Weighted Anderson clusters for the spin-(½, 2, 2, ½) Heisenberg orthogonal-dimer chain

Each cell n ∈ ℤ has spins aₙ, bₙ, cₙ and dₙ of lengths ½, 2, 2 and ½ (ħ = 1), and

H = Σₙ [aₙ·bₙ + aₙ·cₙ + bₙ·dₙ + cₙ·dₙ + 0.5 (bₙ·cₙ + dₙ·aₙ₊₁)].

Bound the ground-state energy per cell, e, by sharing each coupling among its copies in a finite cluster, equally and then optimally.

Gaps come from the printed, rounded bounds.

If the translates of K add up to H, then e is at least K's lowest level. All bounds are verified and rounded outwards. On the consecutive sites a₁, b₁, c₁, d₁, a₂, b₂ (written a₁…b₂), equal shares give

K = (1/2) (a₁·b₁ + a₂·b₂ + b₁·c₁ + d₁·a₂) + a₁·c₁ + b₁·d₁ + c₁·d₁.

The lowest sectors of K begin at −5.214 for total spin ½ (16 multiplets), −5.282 for 3/2 (29), −5.125 for 5/2 (33) and −4.397 for 7/2 (28). So e ≥ −5.282.

The lowest multiplet has ⟨a₁·b₁⟩ = 0.45 and ⟨a₂·b₂⟩ = −1.47. To first order, moving part of a positive coupling to a copy with a higher mean raises the level. Optimizing and rounding gives

K = a₁·b₁ + a₁·c₁ + b₁·d₁ + c₁·d₁ + 0.5 b₁·c₁ + 0.5 d₁·a₂.

The lowest sectors of K begin at −4.589 for total spin ½, −4.589 for 3/2, −4.589 for 5/2 and −4.589 for 7/2. So e ≥ −4.589. These shares leave b₂ out altogether.

Matrix-product states of bond dimension χ give e ≤ −4.053 (χ = 2), −4.328 (χ = 4), −4.549 (χ = 8), −4.556 (χ = 16) and −4.557 (χ = 32 to 48). For 10 of the 14 clusters tried, picked by their results, the table has the lower bound with equal shares, that level's total spin, and the bound with optimized shares. A gap is the distance to −4.557 as a fraction of |e| ≈ 4.557.

cluster | spins | states | equal shares | total spin | gap | optimized | gap | time
a₁…a₂ | 5 | 200 | −4.589 | 3/2 | 0.70% | −4.589 | 0.70% | 0.02 s
d₁…a₃ | 6 | 400 | −4.577 | 2 | 0.44% | −4.577 | 0.44% | 0.02 s
a₁…b₂ | 6 | 1000 | −5.282 | 3/2 | 16% | −4.589 | 0.70% | 0.03 s
c₁…d₂ | 6 | 1000 | −5.282 | 3/2 | 16% | −4.589 | 0.70% | 0.03 s
b₁…c₂ | 6 | 2500 | −4.588 | 0 | 0.68% | −4.588 | 0.68% | 0.03 s
c₁…a₃ | 7 | 2000 | −5.285 | 1 | 16% | −4.577 | 0.44% | 0.1 s
a₁…c₂ | 7 | 5000 | −4.815 | ½ | 5.7% | −4.577 | 0.44% | 0.1 s
a₁…d₂ | 8 | 10000 | −4.589 | 0 | 0.70% | −4.577 | 0.44% | 0.2 s
a₁…a₃ | 9 | 20000 | −4.579 | ½ | 0.48% | −4.571 | 0.31% | 0.6 s
d₁…d₃ | 9 | 20000 | −4.579 | ½ | 0.48% | −4.571 | 0.31% | 0.8 s

So −4.571 ≤ e ≤ −4.557. The lower bound comes from the row a₁…a₃, by a separate certificate that is not printed. The cluster c₁…d₂, which cuts a₁·c₁, b₁·d₁, b₁·c₁ on the left and d₂·a₃ on the right, leaves an optimized gap of 0.032, which is 1.6 times the 0.020 of d₁…a₃, which cuts b₁·d₁, c₁·d₁ on the left and a₃·b₃, a₃·c₃ on the right. On c₁…a₃ optimizing gains 0.708. With the rest kept equal, reweighting cₙ·dₙ alone recovers over 99.9% of the unrounded gain; dₙ·aₙ₊₁ alone, 1% (separate gains need not add up).

On d₁…d₃, the rounded shares below, listed from left to right, prove e ≥ −4.572. This cluster's −4.571 in the table above uses the shares before rounding. At the optimum, some state of the lowest level gives all copies of a term one mean. The means are uncertified.

term | copies' means at equal shares | new shares | common mean at the optimum | trial state
aₙ·bₙ | −0.74, −0.75 | 0.47, 0.53 | −0.746 | −0.747
aₙ·cₙ | −0.74, −0.75 | 0.47, 0.53 | −0.746 | −0.746
bₙ·dₙ | −0.75, −0.75 | 0.96, 0.04 | −0.747 | −0.746
cₙ·dₙ | −0.75, −0.75 | 0.96, 0.04 | −0.747 | −0.747
bₙ·cₙ | −3.00, −3.00 | 0.37, 0.13 | −3.000 | −3.000
dₙ·aₙ₊₁ | −0.24, −0.17 | 0.12, 0.38 | −0.171 | −0.144

With coupling J on bₙ·cₙ and dₙ·aₙ₊₁, the cluster a₁…b₂ has these rounded best shares. The upper bounds use χ ≤ 16.

J | equal-share bound | shares of aₙ·bₙ | e ≥ | e ≤
0.25 | −4.409 | 1, 0 | −4.0504 | −4.0411
0.75 | −6.616 | 1, 0 | −5.861 | −5.798
1 | −7.992 | 1, 0 | −7.202 | −7.088
1.5 | −10.903 | 1, 0 | −10.125 | −10.124999